Two coupled potential curves

(a) A particle on the line with two internal states has H = −d²/dx² + [[V₁, C], [C, V₂]] (ħ²/2m = 1), with V₁ = x², V₂ = x² − 6x and C = 2x. Enclose its lowest energy E₀.
(b) As in (a), with V₂ = x² − 6x + 2.

Bounds are rounded outwards (lower ones down, upper ones up). Gaps and percentages come from the rounded numbers as printed.

(a) Each channel obeys −d²/dx² ≥ W′ − W² with a W of its own. So with Uᵢ = Vᵢ + Wᵢ′ − Wᵢ², H ≥ E if U₁ > E and (U₁ − E)(U₂ − E) ≥ C² everywhere.

Take W₁ = W₂ = 3x/5 − 2, and E = −52/5. Then
  U₁ − E = 16x²/25 + 12x/5 + 7 = (16/25)(x + 15/8)² + 19/4
  U₂ − E = 16x²/25 − 18x/5 + 7
  (U₁ − E)(U₂ − E) − C² = 256x⁴/625 − 96x³/125 − 92x²/25 − 42x/5 + 49 = (x − 10/3)²[(256/625)(x + 115/48)² + 338/225] + (x − 61/27)² + 788/729
so E₀ ≥ −52/5 = −10.4.

Take W₁ = x/2 − 5/4 and W₂ = 11x/12 − 37/12, and E = −121/12. Then
  U₁ − E = 3x²/4 + 5x/4 + 433/48 = (3/4)(x + 5/6)² + 17/2
  U₂ − E = 23x²/144 − 25x/72 + 215/144
  (U₁ − E)(U₂ − E) − C² = 23x⁴/192 − 35x³/576 − 12949x²/6912 − 4375x/3456 + 93095/6912 = (23/192)(x² − 35x/138 − 55/6)² + (125/512)(x − 56/15)² + 7517x²/105984
so E₀ ≥ −121/12 > −10.08334.

Upper bound. Put exp(−a(x − bᵢ)²/2) in channel i, with overlap exp(−a(b₁ − b₂)²/4). For a = 1, b₁ = 10/3 and b₂ = 10/3, the channels' energies are 1/2 + 1/2 + 100/9 = 109/9 and 1/2 + 1/2 − 80/9 = −71/9, and their coupling is 20/3. So E₀ ≤ 19/9 − √(10² + 400/9) = 19/9 − 10√13/3 < −9.90739.

So −10.08334 ≤ E₀ ≤ −9.90739, a gap of 18% of the height above the lower adiabatic curve's minimum (1.00). Numerically (uncertified) E₀ ≈ −9.908327. On the same scale the lower bounds −10.40000 and −10.08334 miss it by 49% and 18%, and the upper by 0.094%.

(b) Take W₁ = W₂ = 2x/3 − 2, and E = −43/5. Then
  U₁ − E = 5x²/9 + 8x/3 + 79/15 = (5/9)(x + 12/5)² + 31/15
  U₂ − E = 5x²/9 − 10x/3 + 109/15
  (U₁ − E)(U₂ − E) − C² = 25x⁴/81 − 10x³/27 − 160x²/27 + 82x/45 + 8611/225 = (25/81)(x² − 3x/5 − 21/2)² + (4/9)(x − 93/40)² + 2209/1200
so E₀ ≥ −43/5 = −8.6.

For a = 1, b₁ = 10/3 and b₂ = 10/3, the channels' energies are 1/2 + 1/2 + 100/9 = 109/9 and 1/2 + 1/2 − 62/9 = −53/9, and their coupling is 20/3. So E₀ ≤ 28/9 − √(9² + 400/9) = 28/9 − √1129/3 < −8.089.

So −8.600 ≤ E₀ ≤ −8.089, a gap of 51% of the height above the lower adiabatic curve's minimum (0.999). Numerically (uncertified) E₀ ≈ −8.0909. On the same scale the lower bound misses it by 51%, and the upper by 0.19%.